Laser alignment of 2-nitrofuran at 5 GW/cm²

Treat 2-nitrofuran (SMILES O=[N+]([O-])c1ccco1), with the dihedral O–N–C–O near 0°, as a rigid rotor with polarizabilities 14.42, 10.64 and 5.77 Å³ along its principal axes of inertia a, b and c (B3LYP/def2-SVPD), in a linearly polarized, nonresonant laser. With no angular momentum about the polarization, a state is a function of the polarization's direction n = (x, y, z) in that frame. In GHz, with L = −i n×∇ on the unit sphere, rounded rotational constants, a coupling of 0.3163 per Å³·GW/cm² and an isotropic shift dropped,

H = 5.44 L_x² + 1.73 L_y² + 1.32 L_z² − 13.7x² − 7.7y².

Ignoring nuclear spin, bound the ground level E, the distance δ to the lowest level that is odd under n → −n, and the alignment ⟨x²⟩. All claims are about this model, not about experiment.

Bounds, including derived ones, are rounded outwards (lower ones down, upper ones up). Percentages come from the printed numbers.

Write X = x², Y = y² and Z = z², so that X + Y + Z = 1. Since ‖(iL_x − w·yz)ψ‖² ≥ 0, L_x² ≥ w(Z − Y) − w²YZ for any real w, and cyclically for the other axes. The choices w = (−0.385, 2, −1.615) give

5.44 L_x² ≥ −2.0944(Z − Y) − 0.806344YZ,
1.73 L_y² ≥ 3.46(X − Z) − 6.92ZX,
1.32 L_z² ≥ −2.1318(Y − X) − 3.442857XY,

so H ≥ U ≈ −8.1082X − 7.7374Y − 5.5544Z − 0.8063YZ − 6.92ZX − 3.4429XY. A quadratic on a triangle is lowest at a corner, or at a stationary point of an edge or of the inside. The corners give −8.1082, −7.7374 and −5.5544, and the stationary points −8.7969 at (0.685, 0, 0.315), −8.7935 at (0.554, 0.446, 0) and −8.8026 at (0.623, 0.199, 0.178). Hence E ≥ −8.803, where the potential alone gives −13.7.

The table shows what each square is worth, with the other w's optimized again. If the w's add to zero, U is the local energy of the exponential of a quadratic form, as in Barta's method. Slack is the distance to the best upper bound below, −8.250818065, relative to the zero-point energy 5.45.

choice | bound | slack
all three free | −8.803 | 10%
sum zero: (−0.385, 2, −1.615) | −8.803 | 10%
without 5.44 L_x² | −9.063 | 15%
without 1.73 L_y² | −10.19 | 36%
without 1.32 L_z² | −9.71 | 27%

Here the third free parameter gains almost nothing over Barta's form.

From above, a constant has energy −21.4/3, so E ≤ −7.133, too high by 21% of the zero-point energy. To converge, keep the spherical harmonics of one parity up to degree J (Ritz's upper bound), and among the rest replace the potential by −13.7. That lowers H and leaves only degree J + 2 coupled, while higher degrees lie above 1.32(J + 4)(J + 5) − 13.7.

J (even, odd) | E | odd level | δ | time
0, 1 | [−9.2, −7.1] | [−7.31, −6.70] | [−0.3, 2.5] | 10 ms
2, 3 | [−8.257, −8.225] | [−7.1378, −7.1334] | [1.087, 1.124] | 10 ms
4, 5 | [−8.25083, −8.25072] | [−7.1372397, −7.1372321] | [1.11348, 1.11360] | 10 ms
6, 7 | [−8.250818166, −8.250818065] | [−7.1372391982, −7.1372391930] | [1.11357, 1.11358] | 20 ms

This passes the three squares at J = 2. Without the laser δ would be 3.05, so it is now 0.37 of that. E is concave in the coefficient 13.7 of −x², with slope −⟨x²⟩. It is at least −8.19662 at 13.6 and −8.30524 at 13.8, and at most −8.25081 midway. So (−8.19662 + 8.25081)/0.1 ≤ ⟨x²⟩ ≤ (−8.25081 + 8.30524)/0.1, and the a axis of 2-nitrofuran has 0.5419 ≤ ⟨x²⟩ ≤ 0.5443. The last Ritz state has means (0.543, 0.246, 0.211) for (X, Y, Z), uncertified.

Gaps and ratios use the printed bounds unless stated. Intermediate decimals and uncertified values are each rounded from full precision.